Exactly solvable pieces for the spin-1 Heisenberg model on a five-coordinated trigonal net, J = (1, 1/4, 1)

Spins 1 sit on an infinite five-coordinated trigonal net. Its 3D cell has six sites (A1 to A6), and A5(−1,0,0) is A5 shifted by (−1,0,0) cells. Each cell's 15 bonds form three symmetry classes:
class 1, J₁ = 1: A1–A5(−1,0,0), A2–A4(0,0,−1), A3–A6(−1,1,1) (making dimers)
class 2, J₂ = 1/4: A1–A3, A1–A4, A2–A5, A2–A6, A3–A4, A5–A6 (making triangles)
class 3, J₃ = 1: A1–A2, A1–A6(−1,1,0), A2–A3(0,−1,−1), A3–A5(−1,1,0), A4–A5, A4–A6(0,1,1) (making hexagons)
H = Σ J Sᵢ·Sⱼ counts each bond once, with ħ = 1. Bound the ground-state energy per site, e.

Decimal bounds are rounded outwards (lower ones down, upper ones up). Gaps and percentages come from the printed numbers.

Let cₖ be the mean of ⟨S·S⟩ over class k. The classes have 1/2, 1 and 1 bonds per site, so e = (1/2)c₁ + (1/4)c₂ + c₃. An operator inequality on a small piece, averaged over its symmetry copies, constrains c₁, c₂ and c₃ in any state. Minimizing e under such constraints gives a lower bound. A piece's sites are numbered as listed, and a sum of spins shares its letter with its quantum number.

Single bonds allow −2 ≤ c₁, c₂, c₃ ≤ 1, so e ≥ −7/2, with the optimum c = (−2, −2, −2).

Stars.
(a) On the three-arm star {A1, A2, A5(−1,0,0), A6(−1,1,0)}, K = S₂+S₃+S₄ and T = S₁+K give S₁·K = (1/2)T(T+1) − (1/2)K(K+1) − 1, with minimum −4 at (K, T) = (3, 2) (next −3 at (2, 1), then −2 at (1, 0)). Its bonds 1–3 (class 1) and 1–2, 1–4 (class 3) give c₁ + 2c₃ ≥ −4, which the last optimum's −6 violates.
(b) On the four-arm star {A1, A2, A3, A5(−1,0,0), A6(−1,1,0)}, K = S₂+S₃+S₄+S₅ and T = S₁+K give S₁·K = (1/2)T(T+1) − (1/2)K(K+1) − 1, with minimum −5 at (K, T) = (4, 3) (next −4 at (3, 2), then −3 at (2, 1)). Its bonds 1–4 (class 1), 1–3 (class 2) and 1–2, 1–5 (class 3) give c₁ + c₂ + 2c₃ ≥ −5, which the last optimum's −8 violates.
By (a) and (b), e = (1/4)(c₁ + 2c₃) + (1/4)(c₁ + c₂ + 2c₃) ≥ −1 − 5/4 = −9/4, now at c = (−2, −1, −1).

Simplices.
(c) On the triangle {A1, A3, A4}, T = S₁+S₂+S₃ gives S₁·S₂ + S₁·S₃ + S₂·S₃ = (1/2)T(T+1) − 3, with minimum −3 at T = 0 (next −2 at 1, then 0 at 2). Its three bonds of class 2 give 3c₂ ≥ −3, which the last optimum's −3 just meets.
They gain nothing, as c = (−2, −1, −1) still satisfies the one inequality kept for these pieces.

Complete multipartite pieces.
(d) On the square {A1, A5, A2, A4} (opposite corners first), K = S₁+S₂, L = S₃+S₄ and T = K+L give K·L = (1/2)T(T+1) − (1/2)L(L+1) − (1/2)K(K+1), with minimum −6 at (K, L, T) = (2, 2, 0) (next −5 at (2, 2, 1)). Its bonds 1–4, 2–3 (class 2) and 1–3, 2–4 (class 3) give 2c₂ + 2c₃ ≥ −6, which the last optimum's −4 satisfies.
They gain nothing, as c = (−2, −1, −1) still satisfies the one inequality kept for these pieces.

Pieces with weighted inner bonds.
(e) On the 6-site piece {A1, A2, A5(−1,0,0), A6(−1,1,0), A3, A4}, K = S₅+S₆, L = S₂+S₃+S₄+K and T = S₁+L give 2S₁·L + S₅·S₆ = T(T+1) − L(L+1) + (1/2)K(K+1) − 4, with minimum −11 at (K, L, T) = (1, 4, 3) and (2, 5, 4) (next −10 at (0, 3, 2)). Its bonds 1–3 (class 1), 1–5, 1–6, 5–6 (class 2) and 1–2, 1–4 (class 3), counted with their weights, give 2c₁ + 5c₂ + 4c₃ ≥ −11, which the last optimum's −13 violates.
By (a) and (e), e = (2/5)(c₁ + 2c₃) + (1/20)(2c₁ + 5c₂ + 4c₃) ≥ −8/5 − 11/20 = −43/20, now at c = (−2, −3/5, −1).

Trial states give upper bounds.
Point the spins in a plane, with A1 at 0°, A2 at 205°, A3 at 215°, A4 at 300°, A5 at 145°, A6 at 290°, and turn them by 10°, 260° and 270° per cell along the three axes. Then c₁ = (1/3)cos 125° + (1/3)cos 135° + (1/3)cos 175°, c₂ = (1/3)cos 60° + (1/3)cos 85° + (1/3)cos 145° and c₃ = (1/3)cos 155° + (1/3)cos 160° + (1/3)cos 180°, so e ≤ −1.3474.
Put A2, A5 and A6 down and A1, A3 and A4 up in every cell. Then 3 of 3, 0 of 6 and 6 of 6 bonds are antiparallel, so c = (−1, 1, −1) and e ≤ −5/4 = −1.25.
On each antiparallel bond, with i up and j down, now apply exp(−2iθ SˣᵢSʸⱼ), and write s = sin θ, u = cos θ. These gates commute, and a partner of spin S shortens a site's mean spin by u^(2S). Summing 2S over a site's partners gives m = 6. With g = uᵐ⁻¹, a gated bond's ⟨S·S⟩ is multiplied by gᵢgⱼ + s(gᵢ + gⱼ), and any other's by u^(2S) for each partner that its ends don't share:
  c₁ = −u¹⁰ − 2su⁵
  c₂ = u¹²
  c₃ = −u¹⁰ − 2su⁵
At s = 0.21, c ≈ (−1.1733, 0.7629, −1.1733) and e ≤ −1.5692.

Each row keeps the pieces above it, except in the last column. Gaps run from the exact fractions above to the −1.5692 of the gated state, relative to its magnitude.
pieces added | inequalities kept for these pieces (the strongest for each left side) | e ≥ | gap | e ≥ from these and single bonds
single bonds | 6 | −3.5000 | 123% | −3.5000
stars | 13 | −2.2500 | 43% | −2.2500
simplices | 1 | −2.2500 | 43% | −3.2500
complete multipartite pieces | 1 | −2.2500 | 43% | −3.2500
pieces with weighted inner bonds | 22 | −2.1500 | 37% | −2.9500
The last column also rests on:
  for simplices, e = (1/2)c₁ + c₃ + (1/12)(3c₂) ≥ −1 − 2 − 1/4 = −13/4
  for complete multipartite pieces, e = (1/2)c₁ + (3/4)c₃ + (1/8)(2c₂ + 2c₃) ≥ −1 − 3/2 − 3/4 = −13/4
  for pieces with weighted inner bonds, e = (2/5)c₁ + (4/5)c₃ + (1/20)(2c₁ + 5c₂ + 4c₃) ≥ −4/5 − 8/5 − 11/20 = −59/20
Of the inequalities kept in all rows together, 32 aren't printed above, as no bound in the table needs them.

So −2.1500 ≤ e ≤ −1.5692. The gated state leaves slack 0.4801 in (a) and 7.7747 in (e). Multiplied by 2/5 and 1/20, that is 33% and 67% of the gap of 0.5808. With e ≤ −1.5692, the inequalities above force c₂ ≥ −1.000; c₃ ≤ −0.319.

Varying J₂ alone needs no new inequality. The bound is then a broken line:
J₂ | optimal c | e ≥
0 to 5/4 | (−2, −3/5, −1) | −2 − (3/5)J₂
5/4 to 2 | (−1, −1, −1) | −3/2 − J₂